Boundary terms in a cluster bound for the extended Hubbard model on the square lattice at n = 2/5

Spin-½ electrons move on an infinite two-dimensional lattice. The bond vectors, in the lattice basis, are (1,0), (0,1). Each site has four bonds.

  H = Σ_bonds [−t T_ij + V n_i n_j] + Σ_sites U d_i,

with T_ij = Σ_σ (c†_iσ c_jσ + h.c.), n_i = n_i↑ + n_i↓ and d_i = n_i↑ n_i↓. Here t = 1, V = 3 and U = 16. There are n = 2/5 electrons per site, and e is the ground-state energy per site.

Take the cluster 00 01 02 10 11 12, with sites numbered 1 to 6 in that order. Sites are named by position, so 10 is the site at (1,0). Which equalities between the means of equivalent operators raise its lower bound on e most, once the weights of H's own terms are optimized?

Bounds are rounded outwards (lower ones down, upper ones up). Gaps and percentages come from the printed numbers.

Averaging a ground state over the lattice's symmetries keeps its energy and gives equivalent terms equal means. So if a cluster operator h has the same total coefficient, for each type of term, as one cell of H − μ Σ n_i, then e − 0.4μ = ⟨h⟩, which is at least the lowest level λ of h over all sectors of particle number and Sᶻ. Each bound has its own best μ, and a cluster's means refer to a mixture of the lowest states of h with the right density. The cluster has the bonds 12 14 23 25 36 45 56. Equal weights give
  h = −(2/7)(T_12 + T_14 + T_23 + T_25 + T_36 + T_45 + T_56) + (8/3)(d_1 + d_2 + d_3 + d_4 + d_5 + d_6) + (6/7)(n_1 n_2 + n_1 n_4 + n_2 n_3 + n_2 n_5 + n_3 n_6 + n_4 n_5 + n_5 n_6) − μ[(1/6)(n_1 + n_2 + n_3 + n_4 + n_5 + n_6)],
and e ≥ −0.8397 at μ ≈ 1.86. The largest sector has 400 states. Some of the means that should agree are (uncertified)
  T_12 0.533, T_14 0.723, T_25 0.505;
  n_1 0.426, n_2 0.348.
The optimized weights, at μ = 2.14, round to
  h = −1.43(T_12 + T_23 + T_45 + T_56)/4 − 0.09(T_14 + T_36)/2 − 0.48 T_25 + 6.12(d_1 + d_3 + d_4 + d_6)/4 + 9.88(d_2 + d_5)/2 + 2.79(n_1 n_2 + n_2 n_3 + n_4 n_5 + n_5 n_6)/4 + 1.73(n_1 n_4 + n_3 n_6)/2 + 1.48 n_2 n_5 − 1.54(n_1 + n_3 + n_4 + n_6)/4 − 0.6(n_2 + n_5)/2.
With 0, 1, 2, … electrons the lowest levels are about 0.00, −1.14, −1.646, −1.647, −0.97, 0.27, 2.12, 4.47, 7.60, 11.42, 16.06, 24.81, 35.72. The proved minimum gives e ≥ −1.6474 + 2.14 × 0.4 = −0.7914. A separate certificate, not shown, has less rounded coefficients, and its own minimum over all particle numbers gives −0.7902.

Upper bounds come from trial states. Uncorrelated sites, filled at random so as to minimize just the on-site terms, have energy 0.96. A Hartree–Fock state in a quadrupled cell (local spins up to 0.36, hardly any net spin, densities that differ by up to 0.64 on equivalent sites) gives e ≤ −0.2824. Separate strips holding 7/8 of the bonds, in matrix-product states of bond dimension 120, give e ≤ −0.2900. A gap is the distance from a lower bound to −0.2900, relative to the energy 0.96 + 0.2900 = 1.2500 gained over the uncorrelated sites.

If operators F and G are equivalent in the lattice, a multiple of F − G may be added to h, and the best one forces ⟨F⟩ = ⟨G⟩. Below, operators are averaged over the permutations generated by (1 3)(4 6) and (1 4)(2 5)(3 6). We write S_i for the spin at i, X_ij = Σ_σ (c†_iσ c_jσ + h.c.) n_i,−σ, Y_ij = Σ_σ (c†_iσ c_jσ + h.c.)(n_i,−σ − n_j,−σ)², S_ij = ½ c†_i σ c_j + h.c. (σ being the Pauli matrices) and R_kij = c†_k↑ c†_k↓ (c_i↓ c_j↑ + c_j↓ c_i↑) + h.c. For the five types of operator whose means disagree most, among simple ones on up to three orbitals, imposing just the most violated relation gives
  n_1 T_25 − n_2 T_45, with mean 0.018: e ≥ −0.7725;
  S_2·S_14 − S_1·S_45, with mean 0.014: e ≥ −0.7890;
  Y_25 − Y_12, with mean 0.011: e ≥ −0.7844;
  S_1·S_2 − S_2·S_5, with mean 0.011: e ≥ −0.7832;
  X_25 − X_21, with mean 0.007: e ≥ −0.7815.
Each step below makes such trials and keeps the best, reoptimizing all coefficients. An arrow is a translation, and ~ another symmetry.
step | F | G | their sites | ⟨F⟩, ⟨G⟩ before | both after | lower bound | its rise as a share of the starting gap
1 | n_1 T_25 | n_2 T_45 | 00 01 11 ~ 01 10 11 | 0.179, 0.161 | 0.171 | −0.7725 | 3.5%
2 | R_245 | R_214 | 01 10 11 ~ 01 00 10 | 0.031, 0.022 | 0.029 | −0.7642 | 1.7%
3 | Y_25 | Y_12 | 01 11 ~ 00 01 | 0.076, 0.061 | 0.065 | −0.7597 | 0.9%
4 | n_1 n_2 n_5 | n_1 n_2 n_4 | 00 01 11 ~ 00 01 10 | 0.006, 0.002 | 0.005 | −0.7525 | 1.4%
5 | S_1·S_24 | S_2·S_15 | 00 01 10 ~ 01 00 11 | −0.056, −0.066 | −0.065 | −0.7504 | 0.4%
6 | S_1·S_25 | S_1·S_45 | 00 01 11 ~ 00 10 11 | −0.102, −0.111 | −0.104 | −0.7487 | 0.3%
7 | n_1 T_24 | n_2 T_15 | 00 01 10 ~ 01 00 11 | 0.087, 0.082 | 0.083 | −0.7480 | 0.1%
8 | R_124 | R_215 | 00 01 10 ~ 01 00 11 | 0.055, 0.050 | 0.050 | −0.7475 | 0.1%

At step 4 the largest mismatch, 0.010 between S_1·S_25 and S_2·S_14, would have gained 0.0023, against 0.0072 for the one kept.

Optimizing the weights of H's terms imposes 6 relations and gives −0.7902. Whole families, with P_ij = c†_i↑ c†_i↓ c_j↓ c_j↑ + h.c., add to that:
family | more relations | lower bound | share of that gap closed
+ n_k T_ij | 4 | −0.7701 | 4.0%
+ X_ij | 4 | −0.7808 | 1.9%
+ n_k S_i·S_j | 4 | −0.7818 | 1.7%
+ S_i·S_j | 2 | −0.7832 | 1.4%
+ Y_ij | 2 | −0.7842 | 1.2%
+ S_k·S_ij | 4 | −0.7857 | 0.9%
+ n_k n_i n_j | 1 | −0.7865 | 0.7%
+ d_k T_ij | 4 | −0.7887 | 0.3%
+ n_i d_j | 4 | −0.7888 | 0.3%
+ P_ij | 2 | −0.7889 | 0.3%
+ R_kij | 4 | −0.7890 | 0.2%
+ the families on up to two orbitals together | 16 | −0.7797 | 2.1%
+ the families on up to three orbitals together | 41 | −0.7312 | 12%
The first eight families' largest mismatches at the optimized weights are n_1 T_25 0.179 against n_2 T_45 0.161; X_25 0.033 against X_21 0.026; n_2 S_4·S_5 0.0004 against n_1 S_2·S_5 −0.003; S_1·S_2 −0.024 against S_2·S_5 −0.035; Y_25 0.065 against Y_12 0.054; S_2·S_14 −0.102 against S_1·S_45 −0.116; n_1 n_2 n_5 0.004 against n_1 n_2 n_4 0.002; d_2 T_14 0.0004 against d_1 T_45 0.00003.
The families d_i d_j and d_k S_i·S_j, with six relations in all, gain next to nothing alone and have no row. The last row took 2 s from a warm start, and the eight chosen relations reach 72% of its gain over their starting point.

The gap 0.4412 of the best bound splits among the terms of H by the difference of their uncertified means:
term | coefficient per site | mean in the bound | in the best trial state | part of the gap
d_i | 16 | 0.00344 | 0.00106 | −0.038
T_ij | −2 | 0.57546 | 0.32761 | 0.496
n_i n_j | 6 | 0.06079 | 0.05804 | −0.017

Result: −0.7312 ≤ e ≤ −0.2900, a gap of 35%. The lower bound comes from adding the families on up to three orbitals together, by a separate certificate that is not shown.